The ground-state spin of Mn₆ as a triangle with a dangling site on each vertex

All 6 sites are Mn³⁺ (s = 2). H = Σ J Sᵢ·Sⱼ over 6 bonds (model values, cm⁻¹):
J = 10 on 1–2, 1–3, 2–3
J = 4 on 1–4, 2–5, 3–6
Without diagonalizing, which total spin from 0 to 12 has the least energy E(S)? M is the total Sᶻ.

Bounds are rounded outwards (lower ones down, upper ones up). Differences and the percentage come from the printed bounds.

Lieb–Mattis fails on the loop 1–2–3–1, with its 3 antiferromagnetic bonds. A best collinear state turns 2, 3, 4 down and frustrates 2–3, for an energy −168 + 2×40 = −88 and |M| = 0.

S(A) sums the spins on the sites A, and a ⊗ b → c gives the sizes of two spins and of their sum. In a coupled state Sᵢ acts as gᵢS(A) (projection theorem), with g = 1 at first. Joining A to B adds the energy K times the product S(A)·S(B), where K = Σ J gᵢgⱼ over the bonds between them:
  Align S(1,5) to 4: g = 1/2.
  S(1,5) with S₄, 4 ⊗ 2 → 2: product (6 − 20 − 6)/2 = −10, K = 4×(1/2) = 2, energy −20; g scales by (20 − 10)/6 = 5/3 and −2/3.
  S(1,4,5) with S₂, 2 ⊗ 2 → 1: product (2 − 6 − 6)/2 = −5, K = 10×(5/6) + 4×(5/6) = 35/3, energy −175/3; g scales by 1/2 and 1/2.
  S(1,2,4,5) with S₆, 1 ⊗ 2 → 3: product (12 − 2 − 6)/2 = 2, K = 0, energy 0; g scales by (2 + 2)/12 = 1/3 and 2/3.
  S(1,2,4,5,6) with S₃, 3 ⊗ 2 → 1: product (2 − 12 − 6)/2 = −8, K = 10×(5/36) + 10×(1/6) + 4×(2/3) = 103/18, energy −412/9.
So min E ≤ −20 − 175/3 − 412/9 = −1117/9, with S = 1. A matrix-product state certifies E(0) ≤ −135.52. Any sector with a lower bound above that is out.

Split H − 8M into solvable pieces, whose minima add up to a lower bound. M′ is a piece's own M:
  4 S₁·S₄ − 8M′ is least at 2 ⊗ 2 → 1: 4×(−5) − 8×1 = −28; likewise S₂·S₅ and S₃·S₆
  5 S(1,2,3)² is least at spin 0: 5×0 = 0
The pieces' fields total 8 on every site. Subtract the squares' s(s+1) terms, 90. The sum is −3×28 − 90 = −174, so at M = S, E(S) ≥ −174 + 8S. That reaches −135.52 at S ≈ 4.81, and excludes S ≥ 5.

A moment bound minimizes ⟨H⟩ requiring only ⟨O†O⟩ ≥ 0 for spin polynomials O of a given degree (at degree 3, scalars and vectors on connected sites), and that S² acts as S(S+1) in the moments used. Optimality adds two facts about a sector's lowest state: ⟨[H, Sᵢ·Sⱼ×Sₖ]⟩ = 0, and ⟨[O, [H, O]]⟩ ≥ 0 for O = Σ c Sᵢ·Sⱼ. Certified bounds on E(S) (costs are for S = 0), with a dash where one wasn't run:
S | multiplets | degree 1 (4 moments, <0.1 s) ≥ | degree 2 (30, <0.1 s) ≥ | + optimality (30, <0.1 s) ≥ | + degree 3 (71, <0.1 s) ≥ | trial ≤
0 | 65 | −162.01 | −138.78 | −137.86 | −135.70 | −135.52
1 | 180 | −160.66 | −137.82 | −136.89 | −134.68 | −133.69
2 | 260 | −157.89 | −135.41 | – | – | –
3 | 295 | −153.52 | −131.53 | – | – | –
4 | 285 | −147.25 | −125.83 | – | – | –
The spins not listed are already excluded.

Degree 1 removes none; degree 2 removes S = 2, 3 and 4; optimality removes none; degree 3 removes S = 1. E(0) is enclosed to 0.18 cm⁻¹ (0.13% of 135.52). So the ground state has S = 0, as the collinear state suggests. The lowest level of another spin lies between −135.41 + 135.52 = 0.11 and −133.69 + 135.7 = 2.01 cm⁻¹ higher.

Uncertified, symmetrized ⟨Sᵢ·Sⱼ⟩ at S = 0 in the last relaxation (trial state in brackets), for one bond of each symmetry class: −2.54 (−2.54) on 1–2, −4.95 (−4.95) on 1–4.